Temple and Schur bounds for Mn₄ as a cubane

All 4 sites are Mn³⁺ (s = 2). H = Σ J Sᵢ·Sⱼ over 6 bonds (model values, cm⁻¹):
J = 4 on 1–2, 1–3, 2–3, 3–4
J = −4 on 2–4
J = 3 on 1–4
Bound E(S), the lowest energy of total spin S, and find the ground state's spin.

Bounds are rounded outwards (lower ones down, upper ones up), and the squared elements w and the terms of Schur's sum are rounded up. Errors and differences come from the printed numbers.

With S(…) summing spins, H is H₀ = −4 S₂·S₄ + 3 S₁·S(2,4) + 4 S(1,2,4)·S₃ plus V = S₁·S₂. If S(2,4) and S(1,2,4) have spins a and b, H₀ has Kambe's levels ε = −3.5 a(a+1) − 0.5 b(b+1) + 2 S(S+1) + 3. Also S₁·S₂ ≥ −2×(2 + 1) = −6.

By Weyl, a sector's nth level is at least its nth ε − 6; ρ is this bound for n = 2. Its first Kambe state has ⟨H⟩ = η ≥ E, where each bond of V adds J × projection factors × the dot product of the groups it joins. V's squared elements w to other states follow from 6j symbols, and only nonzero ones are listed. Temple gives E ≥ η − Σw/(ρ − η) if η < ρ. The Schur complement gives E ≥ L if L < ρ and Σ w/(ε − 6 − L) ≤ η − L.

S = 0, 5 multiplets: (a, b) = (4, 2) at ε = −70, (3, 2) at −42, (2, 2) at −21, (1, 2) at −7, …
  η = −70 + 1×(1/2)×(−10) = −75, and ρ = −48.
  To (3, 2) at −42: w < 1.286
  Temple: E ≥ −75 − 1.286/27 ≥ −75.0477.
  Schur: L = −75.0476 works, as 1.286/27.0476 ≤ 0.04755 ≤ 0.0476.

S = 1, 12 multiplets: (a, b) = (4, 3) at ε = −69, (4, 2) at −66, (3, 3) at −41, (3, 2) at −38, …
  η = −69 + 1×(1/2)×(−7) = −72.5, and ρ = −72.
  To (3, 3) at −41: w < 2.679
  Temple: E ≥ −72.5 − 2.679/0.5 ≥ −77.8580, worse than Weyl's −75.
  Schur: L = −72.6047 works, as 2.679/25.6047 ≤ 0.10463 ≤ 0.1047.

Diagonalization certifies −75.042909 ≤ E(0) ≤ −75.042908. Errors from that upper end, relative to η − E ≈ −75 + 75.042908 = 0.042908, with Schur and Ritz keeping the lowest Kambe states exactly:
  Weyl: ≥ −76 (2231%)
  Temple: ≥ −75.0477 (11%)
  1 state: ≥ −75.0476 (11%), ≤ −75 (100%)
  2 states: ≥ −75.042919 (0.026%), ≤ −75.04279 (0.28%)
  3 states: ≥ −75.042909 (<0.01%), ≤ −75.042907 (<0.01%)
Second-order perturbation theory, −75 − 1.286/28 ≈ −75.0459, is too low by 7.0% of η − E.

For other spins Weyl gives E(2) ≥ −71 from (4, 4), E(3) ≥ −64 from (4, 5), E(4) ≥ −54 from (4, 6), and no less for the rest. So S = 0 is lowest, by between −72.6047 + 75.042908 = 2.438208 and −72.5 + 75.042909 = 2.542909 cm⁻¹.